Weighted Anderson clusters for the spin-1 Heisenberg double comb

Each cell n ∈ ℤ has spins aₙ, bₙ and cₙ of length 1 (ħ = 1), and

H = Σₙ [bₙ·bₙ₊₁ + 2 (aₙ·bₙ + bₙ·cₙ)].

Bound the ground-state energy per cell, e, by sharing each coupling among its copies in a finite cluster, equally and then optimally.

Gaps and percentage ranges come from the printed, rounded bounds, and the ranges are rounded outwards (lower ends down, upper ends up).

If the translates of K add up to H, then e is at least K's lowest level. All bounds are verified and rounded outwards. On the consecutive sites b₁, c₁, a₂, b₂ (written b₁…b₂), equal shares give

K = b₁·b₂ + 2 (a₂·b₂ + b₁·c₁).

For total spin 0, with b₁ + c₁ of length 0, 1 or 2, the matrix is [[−8, 2√3/3, 0], [2√3/3, −9/2, √15/6], [0, √15/6, 5/2]]. The sectors of K begin at −8.350 for total spin 0 (3 multiplets), −6.977 for 1 (6), −4.315 for 2 (6), −0.236 for 3 (3) and 5 for 4 (1). The lowest is a root of λ³ + 10λ² + 3λ − 90. So e ≥ −8.350.

On a₁…b₂, equal shares give

K = b₁·b₂ + a₁·b₁ + a₂·b₂ + 2 b₁·c₁.

The lowest sectors of K begin at −5.791 for total spin 0 (6 multiplets), −7.1452 for 1 (15), −6.347 for 2 (15) and −4.615 for 3 (10). So e ≥ −7.146.

The lowest multiplet has ⟨a₁·b₁⟩ = −1.14 and ⟨a₂·b₂⟩ = −1.80. To first order, moving part of a positive coupling to a copy with a higher mean raises the level. Optimizing and rounding gives

K = b₁·b₂ + 2 a₁·b₁ + 2 b₁·c₁.

The lowest sectors of K begin at −5.732 for total spin 0, −2 − √23 ≈ −6.796 for 1, −2 − √23 ≈ −6.796 for 2 and −2 − √23 ≈ −6.796 for 3. So e ≥ −6.796. These shares leave a₂ out altogether.

Matrix-product states of bond dimension χ give e ≤ −6.363 (χ = 2), −6.503 (χ = 4), −6.543 (χ = 8), −6.553 (χ = 16), −6.555 (χ = 32) and −6.556 (χ = 48). For 8 of the 13 clusters tried, picked by their results, the table has the lower bound with equal shares, that level's total spin, and the bound with optimized shares. A gap is the distance to −6.556 as a fraction of |e| ≈ 6.556.

cluster | spins | states | equal shares | total spin | gap | optimized | gap | time
b₁…b₂ | 4 | 81 | −8.350 | 0 | 27% | −8.350 | 27% | 0.01 s
a₁…b₂ | 5 | 243 | −7.146 | 1 | 9.0% | −6.796 | 3.7% | 0.04 s
a₁…c₂ | 6 | 729 | −6.796 | 0 | 3.7% | −6.796 | 3.7% | 0.02 s
a₁…a₃ | 7 | 2187 | −6.796 | 1 | 3.7% | −6.796 | 3.7% | 0.02 s
b₁…b₃ | 7 | 2187 | −7.333 | 1 | 12% | −6.689 | 2.0% | 0.09 s
c₁…c₃ | 7 | 2187 | −6.796 | 1 | 3.7% | −6.796 | 3.7% | 0.02 s
a₁…b₃ | 8 | 6561 | −6.937 | 0 | 5.8% | −6.667 | 1.7% | 0.3 s
a₁…c₃ | 9 | 19683 | −6.653 | 1 | 1.5% | −6.624 | 1.0% | 0.6 s

So −6.624 ≤ e ≤ −6.556. The lower bound comes from the row a₁…c₃, whose shares are listed below. The cluster a₁…a₃, which cuts b₀·b₁ on the left and b₂·b₃, a₃·b₃ on the right, leaves an optimized gap of 0.240, which is 1.8 times the 0.133 of b₁…b₃, which cuts b₀·b₁, a₁·b₁ on the left and b₃·b₄, b₃·c₃ on the right. On b₁…b₃ optimizing gains 0.644. With the rest kept equal, reweighting bₙ·bₙ₊₁ alone recovers under 0.1% of the unrounded gain; aₙ·bₙ and bₙ·cₙ alone, over 99.9%.

On a₁…c₃, the rounded shares below, listed from left to right, prove e ≥ −6.624. At the optimum, some state of the lowest level gives all copies of a term one mean. The means are uncertified.

term | copies' means at equal shares | new shares | common mean at the optimum | trial state
bₙ·bₙ₊₁ | −0.88, −0.88 | 0.5, 0.5 | −0.836 | −0.741
aₙ·bₙ | −1.46, −1.41, −1.46 | 0.32, 1.36, 0.32 | −1.447 | −1.454
bₙ·cₙ | −1.46, −1.41, −1.46 | 0.32, 1.36, 0.32 | −1.447 | −1.454

The classical energy is −5, so fluctuations deepen it by 31.1 to 32.5%. Linear spin-wave theory gives −6.4043, above [−6.624, −6.556].

With coupling J on aₙ·bₙ and bₙ·cₙ, the cluster a₁…b₂ has these rounded best shares. The upper bounds use χ ≤ 16.

J | equal-share bound | shares of aₙ·bₙ | e ≥ | e ≤
0.5 | −2.793 | 0.5, 0 | −2.743 | −2.402
1 | −4.133 | 1, 0 | −4 | −3.712
3 | −10.322 | 3, 0 | −9.708 | −9.488
4 | −13.562 | 4, 0 | −12.660 | −12.453